Two-electron density-matrix bounds for SeBr₂ with Br1–Se–Br2 at 180°, (14e, 9o)

The model geometry is C2v, with these bond lengths in Å: each Se–Br 2.32. Angle: Br1–Se–Br2 103°. From there the angle Br1–Se–Br2 is set to 180°. H is the Coulomb Hamiltonian of 14 electrons in the 9 natural orbitals of a ¹A₁ CASSCF/def2-SVP solution, with 45 inner orbitals (19 a₁, 5 a₂, 7 b₁, 14 b₂) kept full. This finite model is defined by its integrals in double precision, and its lower bounds say nothing about the continuum.

Orbitals (C2v labels; main atomic weights):
1 (b₂): σ(Se–Br); Br 4p 61%, Se 4p 38%
2 (a₂), 3 (b₂): nonbonding π; Br 4p 99%
4 (a₁), 5 (b₁): π(Se–Br); Br 4p 62%, Se 4p 38%
6 (a₁): σ*(Se–Br); Br 4p 79%, Se 4s 17%
7 (b₁), 8 (a₁): π*(Se–Br); Se 4p 61%, Br 4p 39%
9 (b₂): σ*(Se–Br); Se 4p 55%, Br 4p 38%

The determinant Φ with occupations |222222200⟩ lies at −7543.6350 hartree. E is H's lowest singlet eigenvalue, in millihartree (mEh) from there, and −E will be called the correlation energy. How closely does each positivity condition bound E, and what does it forbid?

Energy bounds are rounded outwards (lower ones down, upper ones up). The gaps and percentages that follow come from the printed numbers, and are rounded down where marked ≥.

⟨H⟩ is linear in the one- and two-electron density matrices (the moments), so its minimum under conditions that every state obeys is a lower bound, here certified in interval arithmetic. The minimizing moments are called the optimum. With annihilators a, occupations n = a†a and their total N, ⟨B†B⟩ ≥ 0 for any linear combination B of monomials aa (D), a†a† (Q) or a†a (G). For aaa (T1) or a†aa (T2), the three-electron terms cancel in ⟨B†B + BB†⟩ ≥ 0. The moments are spin-invariant, and obey the sum rules ⟨X(N − 14)⟩ = ⟨XS_z⟩ = 0 for X = 1 or a†a. So the 14 electrons form 28 singlet and 63 triplet pairs, and the 4 holes 3 and 3. The 492 distinct moments fill blocks of these sizes.
operators | A₁ | A₂ | B₁ | B₂
D, Q, spin 0 | 16 | 9 | 9 | 11
D, Q, spin 1 | 7 | 9 | 9 | 11
G, spin 0 | 23 | 18 | 18 | 22
G, spin 1 | 23 | 18 | 18 | 22
T1, spin 1/2 | 62 | 58 | 58 | 62
T1, spin 3/2 | 19 | 25 | 21 | 19
T2, spin 1/2 | 189 | 175 | 176 | 189
T2, spin 3/2 | 81 | 83 | 79 | 81

Full CI (151 ¹A₁ functions) gives a state Ψ with the leading weights |222222200⟩ 0.452, |222222020⟩ 0.452, |221221211⟩ 0.015, |212221121⟩ 0.015, |222022220⟩ 0.011, |222202220⟩ 0.011 and occupations 1.980, 1.968, 1.968, 1.968, 1.968, 1.944, 1.064, 1.064, 0.077. With such a weight, Φ may lie well above the Hartree–Fock determinant, which would make relative gaps look smaller. Another singlet has practically the same energy, so an optimum may resemble a mixture of states more than Ψ. Ψ proves E ≤ −72.005 and is numerically exact, so a lower bound's gap to that is its own slack. Among cheaper upper bounds, CISD (37 functions) gives −55.8 and CISDT (93 functions) gives −67.3.

In the ladder, Pauli caps each spin orbital at one electron. An eigenvalue is the least value of a condition's mean square over B with coefficients of norm 1, and the last column has those below −10⁻⁵ of the next two conditions, at each optimum.
conditions | E ≥ | gap | gap over −E | seconds | eigenvalues
D | −10624 | 10551.995 | 14655% | 0.05 | Q −2.6, G −15
D+Pauli | −8572 | 8499.995 | 11805% | 0.06 | Q −1.0, G −10
DQ | −171.2 | 99.195 | 138% | 0.08 | G −0.30, T1 −0.095
DG | −151.7 | 79.695 | 111% | 0.1 | Q −0.33, T1 −0.30
DQG | −75.40 | 3.395 | 4.7% | 0.2 | T1 −0.0052, T2 −0.0086
DQG+T1 | −75.20 | 3.195 | 4.4% | 0.4 | T2 −0.0057
DQG+T2 | −72.329 | 0.324 | 0.45% | 2.8 | –
DQG+T1+T2 | −72.329 | 0.324 | 0.45% | 3.1 | –

D alone lets orbital 6 [σ*(Se–Br)] hold 3.61 electrons, and Pauli closes 19% of the D gap.

The D+Pauli optimum violates Q, for example on orbital 6 [σ*(Se–Br)]. For B = a†₆↑a†₆↓, B†B = (1−n₆↑)(1−n₆↓) = 1 − n₆↑ − n₆↓ + n₆↑n₆↓ has the mean 0.009 in Ψ, but −1.000 in that optimum. In all, Q closes 99% of the D+Pauli gap. Imposing this inequality alone gains next to nothing.

The DQ optimum violates G, for example on orbital 9 [σ*(Se–Br)]. For B = a†₉↑a₉↓, B†B = (1−n₉↑)n₉↓ = n₉↓ − n₉↑n₉↓ has the mean 0.024 in Ψ, but −0.080 in that optimum. In all, G closes 97% of the DQ gap. Imposing this inequality alone gives E ≥ −167.7, or 3.7% of the gain from G.

The DG optimum violates Q, for example on orbitals 3 [nonbonding π] and 8 [π*(Se–Br)]. Take B₁ = a†₈↑a†₈↓ and B₂ = a†₃↑a†₃↓.
rounded mean of | Ψ | DG
B₁†B₁ = (1−n₈↑)(1−n₈↓) = 1 − n₈↑ − n₈↓ + n₈↑n₈↓ | 0.458 | 0.218
B₂†B₂ = (1−n₃↑)(1−n₃↓) = 1 − n₃↑ − n₃↓ + n₃↑n₃↓ | 0.006 | 0.018
B₁†B₂ = a₈↓a₈↑a†₃↑a†₃↓ = a†₃↑a†₃↓a₈↓a₈↑ | −0.051 | −0.164
In the last column the cross term's size exceeds the Cauchy–Schwarz limit √(0.218×0.018) = 0.063. For B = B₁ + B₂, ⟨B†B⟩ = 0.218 + 0.018 − 2×0.164 = −0.092, against 0.362 in Ψ. In all, Q closes 96% of the DG gap. Imposing this 2×2 block alone gives E ≥ −150.4, or 1.7% of the gain from Q. All of Q on these 2 orbitals gives E ≥ −149.5, or 2.9% of that gain.

The DQG optimum violates T1, for example on orbitals 1 [σ(Se–Br)], 6 [σ*(Se–Br)], 7, 8 [π*(Se–Br)] and 9 [σ*(Se–Br)]. Take B₁ = a₆↑a₁↓a₁↑, B₂ = a₇↓a₇↑a₆↑, B₃ = a₈↓a₈↑a₆↑ and B₄ = a₉↓a₉↑a₆↑ (braces are anticommutators).
rounded mean of | Ψ | DQG
{B₁†, B₁} = n₁↑n₁↓n₆↑ + (1−n₁↑)(1−n₁↓)(1−n₆↑) = 1 − n₁↑ − n₁↓ − n₆↑ + n₁↑n₁↓ + n₁↑n₆↑ + n₁↓n₆↑ | 0.9562 | 0.9554
{B₂†, B₂} = n₆↑n₇↑n₇↓ + (1−n₆↑)(1−n₇↑)(1−n₇↓) | 0.5094 | 0.2858
{B₃†, B₃} = n₆↑n₈↑n₈↓ + (1−n₆↑)(1−n₈↑)(1−n₈↓) | 0.5094 | 0.2858
{B₄†, B₄} = n₆↑n₉↑n₉↓ + (1−n₆↑)(1−n₉↑)(1−n₉↓) | 0.0047 | 0.0090
{B₁†, B₂} = [n₆↑ + (1−n₆↑)]a†₁↑a†₁↓a₇↓a₇↑ = a†₁↑a†₁↓a₇↓a₇↑ | 0.0000 | 0.0009
{B₁†, B₃} = [n₆↑ + (1−n₆↑)]a†₁↑a†₁↓a₈↓a₈↑ = a†₁↑a†₁↓a₈↓a₈↑ | 0.0000 | 0.0009
{B₁†, B₄} = [n₆↑ + (1−n₆↑)]a†₁↑a†₁↓a₉↓a₉↑ = a†₁↑a†₁↓a₉↓a₉↑ | −0.0525 | −0.0762
{B₂†, B₃} = [n₆↑ + (1−n₆↑)]a†₇↑a†₇↓a₈↓a₈↑ = a†₇↑a†₇↓a₈↓a₈↑ | −0.4575 | −0.2256
{B₂†, B₄} = [n₆↑ + (1−n₆↑)]a†₇↑a†₇↓a₉↓a₉↑ = a†₇↑a†₇↓a₉↓a₉↑ | −0.0004 | −0.0114
{B₃†, B₄} = [n₆↑ + (1−n₆↑)]a†₈↑a†₈↓a₉↓a₉↑ = a†₈↑a†₈↓a₉↓a₉↑ | −0.0004 | −0.0114
For B = B₁ + 2B₂ + 2B₃ + 10B₄, the last column gives ⟨B†B + BB†⟩ = 0.9554 + 4×0.2858 + 4×0.2858 + 100×0.0090 + 4×0.0009 + 4×0.0009 − 20×0.0762 − 8×0.2256 − 40×0.0114 − 40×0.0114 = −0.0918, against 0.7594 in Ψ. In all, T1 closes 5.9% of the DQG gap. Imposing this 4×4 block alone gains next to nothing. All of T1 on these 5 orbitals gives E ≥ −75.37, or 15% of the gain from T1.

The DQG optimum violates T2, for example on orbitals 1 [σ(Se–Br)] and 6, 9 [σ*(Se–Br)]. Take B₁ = a†₁↓a₆↑a₁↑ and B₂ = a†₉↓a₉↑a₆↑.
rounded mean of | Ψ | DQG
{B₁†, B₁} = n₁↑(1−n₁↓)n₆↑ + (1−n₁↑)n₁↓(1−n₆↑) = n₁↓ − n₁↑n₁↓ + n₁↑n₆↑ − n₁↓n₆↑ | 0.0058 | 0.0061
{B₂†, B₂} = n₆↑n₉↑(1−n₉↓) + (1−n₆↑)(1−n₉↑)n₉↓ | 0.0060 | 0.0006
{B₁†, B₂} = −[n₆↑ + (1−n₆↑)]a†₁↑a†₉↓a₉↑a₁↓ = −a†₁↑a†₉↓a₉↑a₁↓ | 0.0055 | 0.0040
In the last column the cross term's size exceeds the Cauchy–Schwarz limit √(0.0061×0.0006) = 0.0019. For B = B₁ − 2B₂, ⟨B†B + BB†⟩ = 0.0061 + 4×0.0006 − 4×0.0040 = −0.0075, against 0.0078 in Ψ. In all, T2 closes 90% of the DQG gap. Imposing this 2×2 block alone gives E ≥ −75.36, or 1.3% of the gain from T2. All of T2 on these 3 orbitals gives E ≥ −75.21, or 6.2% of that gain.

T2 closes 90% of the DQG+T1 gap. Its eigenvalue −0.0057 at that optimum belongs to B = 0.54 n₉↓a₉↑ + 0.33 n₆↓a₉↑ − 0.21 a†₇↑a₉↑a₅↑ − 0.21 a†₈↑a₉↑a₄↑ + 0.17 n₆↑a₉↑ + …

The optima's moments, here and above, are uncertified. In this selection, n with no arrow counts both spins, and S is an orbital's spin.
rounded mean of | Ψ | DQG+T1+T2 | DQG+T1 | DQG | DQ
n₁ | 1.980 | 1.980 | 1.977 | 1.976 | 1.941
n₂, n₃ | 1.968 | 1.968 | 1.966 | 1.966 | 1.938
n₄, n₅ | 1.968 | 1.967 | 1.962 | 1.962 | 1.947
n₆ | 1.944 | 1.943 | 1.933 | 1.936 | 1.736
n₇, n₈ | 1.064 | 1.065 | 1.077 | 1.076 | 1.188
n₉ | 0.077 | 0.078 | 0.081 | 0.082 | 0.179
a†₈↑a†₈↓a₇↓a₇↑ | −0.457 | −0.228 | −0.226 | −0.226 | −0.210
a†₉↑a†₉↓a₆↓a₆↑ | −0.086 | −0.088 | −0.093 | −0.094 | −0.360
a†₇↑a†₇↓a₄↓a₄↑ | 0.072 | 0.036 | 0.041 | 0.041 | 0.046
S₆·S₉ | −0.027 | −0.026 | −0.028 | −0.028 | 0.015
S₂·S₇ | −0.012 | −0.006 | −0.006 | −0.006 | 0.000

So −72.329 ≤ E ≤ −72.005. CISD provably holds at least 55.8/75.40 ≥ 74.0% of the correlation energy by DQG, and 55.8/72.329 ≥ 77.1% by DQG+T1+T2.